Densest packings on the centred rectangular lattice that avoid given separations

The infinite centred rectangular lattice consists of the integer points (x, y) with x + y even, with metric R² = x² + 2y². Each site has an occupation n = 0 or 1. Pairs fall into symmetry classes, and no two particles may form a pair of an excluded class.

class | R² | example | pairs per site
1 | 3 | (0,0) to (1,1) | 2
2 | 4 | (0,0) to (2,0) | 1
3 | 8 | (0,0) to (0,2) | 1
4 | 11 | (0,0) to (3,1) | 2
5 | 12 | (0,0) to (2,2) | 2
6 | 16 | (0,0) to (4,0) | 1
7 | 19 | (0,0) to (1,3) | 2
8 | 24 | (0,0) to (4,2) | 2

Bound the greatest density θ of this hard-core gas, over all configurations, when the excluded classes are {1, 2, 3, 4, 5}, {1, 2, 3, 4, 5, 6}, {1, 2, 3, 4, 5, 6, 7} or {1, 2, 3, 4, 5, 6, 7, 8}.

An inequality that holds in every state of a small cluster can be averaged over all the cluster's symmetry images. That makes it a linear constraint on θ = ⟨n⟩ and on each class's P = ⟨nᵢnⱼ⟩ in any configuration, periodic or not. Below, a, b, c, … are the values on a cluster's sites, in order, and brackets give the classes of their pairs.

Excluding {1, 2, 3, 4, 5}.
On the pair a (0,0), b (1,1) [excluded], ⟨(1−a)(1−b)⟩ = 1 − 2θ ≥ 0. Hence θ ≤ 1/2.
On the triangle a (0,0), b (2,0), c (1,1) [all pairs excluded], only one particle fits, so 1 − 3θ ≥ 0. Hence θ ≤ 1/3.
On a (0,0), b (2,0), c (−1,1), d (1,1), e (0,2), f (2,2) [all pairs excluded], only one particle fits, so 1 − 6θ ≥ 0. Hence θ ≤ 1/6.
With particles only where 3x − y ≡ 0 mod 12 (6-site cell), θ = 1/6 is attained.

Excluding {1, 2, 3, 4, 5, 6}.
On a (0,0), b (2,0), c (−1,1), d (1,1), e (3,1), f (0,2), g (2,2) [all pairs excluded], only one particle fits, so 1 − 7θ ≥ 0. Hence θ ≤ 1/7.
With particles only where x + 2y ≡ 0 mod 7 (7-site cell), θ = 1/7 is attained.

Excluding {1, 2, 3, 4, 5, 6, 7}.
On a (1,−1), b (0,0), c (2,0), d (−1,1), e (1,1), f (3,1), g (0,2), k (2,2) [all pairs excluded], only one particle fits, so 1 − 8θ ≥ 0. Hence θ ≤ 1/8.
With particles only where x + 2y ≡ 0 mod 8 (8-site cell), θ = 1/8 is attained.

Excluding {1, 2, 3, 4, 5, 6, 7, 8}.
On (−3,−1), (2,0), (0,2) [bc excluded; ac in a further class 9, with R² = 27; ab in a further class 9′, with R² = 27], the integer N = b+c−a has ⟨N⟩ = θ and ⟨N²⟩ = 3θ − 2P₉ − 2P₉′, so N(N−1) ≥ 0 gives θ − P₉ − P₉′ ≥ 0. On a (−1,−1), b (1,−1), c (−2,0), d (0,0), e (2,0), f (−1,1), g (1,1), k (3,1), l (0,2), m (2,2) [ab, ac, ad, ae, af, ag, ak, al, bc, bd, be, bf, bg, bk, bl, bm, cd, ce, cf, cg, cl, cm, de, df, dg, dk, dl, dm, ef, eg, ek, el, em, fg, fk, fl, fm, gk, gl, gm, kl, km, lm excluded; am in 9; ck in 9′], N = a+b+c+d+e+f+g+k+l+m has ⟨N⟩ = 10θ and ⟨N²⟩ = 10θ + 2P₉ + 2P₉′, so (N−1)(N−2) ≥ 0 gives 1 − 10θ + P₉ + P₉′ ≥ 0. Adding these two cancels P₉ and P₉′ and leaves 1 − 9θ ≥ 0. Hence θ ≤ 1/9.
With particles only at (0,0), with periods (3,3), (3,−3) (9-site cell), θ = 1/9 is attained.

excluded classes | sites in the largest cluster that the bound uses | upper bound | packing's density | gap relative to that density
{1, 2, 3, 4, 5} | 6 | 1/6 | 1/6 | 0
{1, 2, 3, 4, 5, 6} | 7 | 1/7 | 1/7 | 0
{1, 2, 3, 4, 5, 6, 7} | 8 | 1/8 | 1/8 | 0
{1, 2, 3, 4, 5, 6, 7, 8} | 10 | 1/9 | 1/9 | 0